The second electron miniband of a nonpolar ZnO/MgZnO superlattice with ten layers in 10.4 nm

At zero in-plane momentum, an electron's envelope u(z) has H = −(d/dz) p (d/dz) + V, with p = (38.1/m) meV nm² for a relative mass m. These model layers repeat without end:

layer | material | d (nm) | V (meV) | m
1 | Mg0.3Zn0.7O | 0.5 | 420 | 0.3
2 | ZnO | 1.5 | 0 | 0.24
3 | Mg0.3Zn0.7O | 0.8 | 420 | 0.3
4 | ZnO | 1.5 | 0 | 0.24
5 | Mg0.3Zn0.7O | 0.5 | 420 | 0.3
6 | ZnO | 1.5 | 0 | 0.24
7 | Mg0.3Zn0.7O | 0.5 | 420 | 0.3
8 | ZnO | 1.2 | 0 | 0.24
9 | Mg0.3Zn0.7O | 1.2 | 420 | 0.3
10 | Mg0.1Zn0.9O | 1.2 | 140 | 0.26

Enclose miniband 2 for all Bloch vectors, in meV.

All bounds are rounded outwards (lower ones down, upper ones up). Widths, gaps and percentages come from the printed bounds.

A free (Neumann) cut lets u jump, so it can only lower the levels. A hard (Dirichlet) one forces u = 0, and can only raise them. Neither leaves any dependence on the Bloch vector. Cutting all ten interfaces leaves boxes with levels V + p(jπ/d)², from j = 0 if free and j = 1 if hard. Here p ≈ 127.0, 158.75, 127.0, 158.75, 127.0, 158.75, 127.0, 158.75, 127.0, 146.5 and pπ²/d² ≈ 5014, 696.4, 1958, 696.4, 5014, 696.4, 5014, 1088, 870.4, 1004. Rounded outwards, the free levels start 0, 0, 0 and the hard ones 697, 697, 697.

Cutting through the middles of layers 1, 3, 5, 7 and 9 leaves five wells.

between layers | lowest free levels ≥ | lowest hard levels ≤
1 and 3 | 106.4, 561.6 | 320.5, 1303.0
3 and 5 | 106.4, 561.6 | 320.5, 1303.0
5 and 7 | 92.1, 581.3 | 362.5
7 and 9 | 142.8 | 379.1
9 and 1 | 240.6 | 492.2

Sorted, these put miniband 2 in [106.4, 320.5] and miniband 3 above 106.4, which doesn't separate them.

Each level is certified by a count. A layer's solution with end values u and w gives ⟨H − E⟩ = a(u² + w²) − 2buw, where q = √(|E − V|/p), a = pq cot qd and b = pq/sin qd (hyperbolic if E < V). Adding these forms gives an exact Schur complement, a cyclic matrix in which neighbouring interfaces couple by −b (the last by +b if u is antiperiodic). So the levels below E number Σ ⌊qd/π⌋, over layers with E > V, plus that matrix's negative pivots (Wittrick–Williams).

By Floquet theory the bottom of miniband 2 is the second antiperiodic level. At E = 154.7, with p and q unrounded in the later columns:

layer | E − V | q | qd | a | b
1 | −265.3 | 1.4453 | 0.723 | 296.75 | 233.17
2 | 154.7 | 0.9872 | 1.481 | 14.15 | 157.35
3 | −265.3 | 1.4453 | 1.156 | 223.90 | 128.21
4 | 154.7 | 0.9872 | 1.481 | 14.15 | 157.35
5 | −265.3 | 1.4453 | 0.723 | 296.75 | 233.17
6 | 154.7 | 0.9872 | 1.481 | 14.15 | 157.35
7 | −265.3 | 1.4453 | 0.723 | 296.75 | 233.17
8 | 154.7 | 0.9872 | 1.185 | 63.72 | 169.17
9 | −265.3 | 1.4453 | 1.734 | 195.36 | 66.88
10 | 14.7 | 0.3167 | 0.380 | 116.18 | 125.11

From the interface before layer 1, the diagonal is 412.93, 310.90, 238.05, 238.05, 310.90, 310.90, 310.90, 360.47, 259.08, 311.54 and the corner entry 125.11. These rounded entries have pivots 413, 179, 99.9, 73.5, −25.8, 2416, 301, 180, 99.8, 2.2, of the same signs as the exact ones, so the count is 0 + 1 = 1 and the bottom is above 154.7.

The top of miniband 2 is the second periodic level. At E = 161.7:

layer | E − V | q | qd | a | b
1 | −258.3 | 1.4261 | 0.713 | 295.66 | 233.69
2 | 161.7 | 1.0092 | 1.514 | 9.13 | 160.48
3 | −258.3 | 1.4261 | 1.141 | 222.31 | 128.91
4 | 161.7 | 1.0092 | 1.514 | 9.13 | 160.48
5 | −258.3 | 1.4261 | 0.713 | 295.66 | 233.69
6 | 161.7 | 1.0092 | 1.514 | 9.13 | 160.48
7 | −258.3 | 1.4261 | 0.713 | 295.66 | 233.69
8 | 161.7 | 1.0092 | 1.211 | 60.25 | 171.17
9 | −258.3 | 1.4261 | 1.711 | 193.34 | 67.63
10 | 21.7 | 0.3848 | 0.462 | 113.31 | 126.57

From the interface before layer 1, the diagonal is 408.97, 304.79, 231.44, 231.44, 304.79, 304.79, 304.79, 355.91, 253.59, 306.65 and the corner entry −126.57. These rounded entries have pivots 409, 171, 81.1, 26.4, −670, 386, 238, 127, 22.1, −14.4, of the same signs as the exact ones, so the count is 0 + 2 = 2 and the top is below 161.7.

Bisecting on the same count gives the levels for each choice of cut:

cut at | bottom ≥ | top ≤ | excess over the last row's width | time
every interface | 0 | 697 | 1.0×10⁴% | –
every barrier | 106.4 | 320.5 | 3016% | 0.6 s
middle of layer 1 only | 136.3 | 183.3 | 584% | 0.2 s on average
middle of layer 2 only | 153.7 | 195.9 | 514% | –
middle of layer 3 only | 138.7 | 195.9 | 733% | –
middle of layer 4 only | 131.9 | 166.9 | 409% | –
middle of layer 5 only | 117.7 | 169.8 | 658% | –
middle of layer 6 only | 125.8 | 204.9 | 1051% | –
middle of layer 7 only | 154.2 | 183.5 | 326% | –
middle of layer 8 only | 152.1 | 171.2 | 178% | –
middle of layer 9 only | 154.13 | 162.03 | 15% | –
middle of layer 10 only | 149.6 | 167.5 | 161% | –
no cut | 154.76 | 161.63 | – | 0.2 s

The free cut in layer 5 loses about 37 at the bottom. Adding γu² just after it and subtracting γu² just before it changes nothing in the uncut crystal, but makes the bound 152.14 at γ = 390, 154.76 at γ = 790 and 154.26 at γ = 1600 meV nm. These γ are chosen from the uncut crystal's edge state, as about half, once and twice its p(du/dz)/u ≈ 790 there.

With no cut, the bottom is also at most 154.77 and the top at least 161.62, so the width lies in [6.85, 6.87]. Miniband 1 ends in [115.40, 115.41], so the gap below lies in [39.35, 39.37]. Miniband 3 starts in [205.01, 205.02], so the gap above lies in [43.38, 43.40].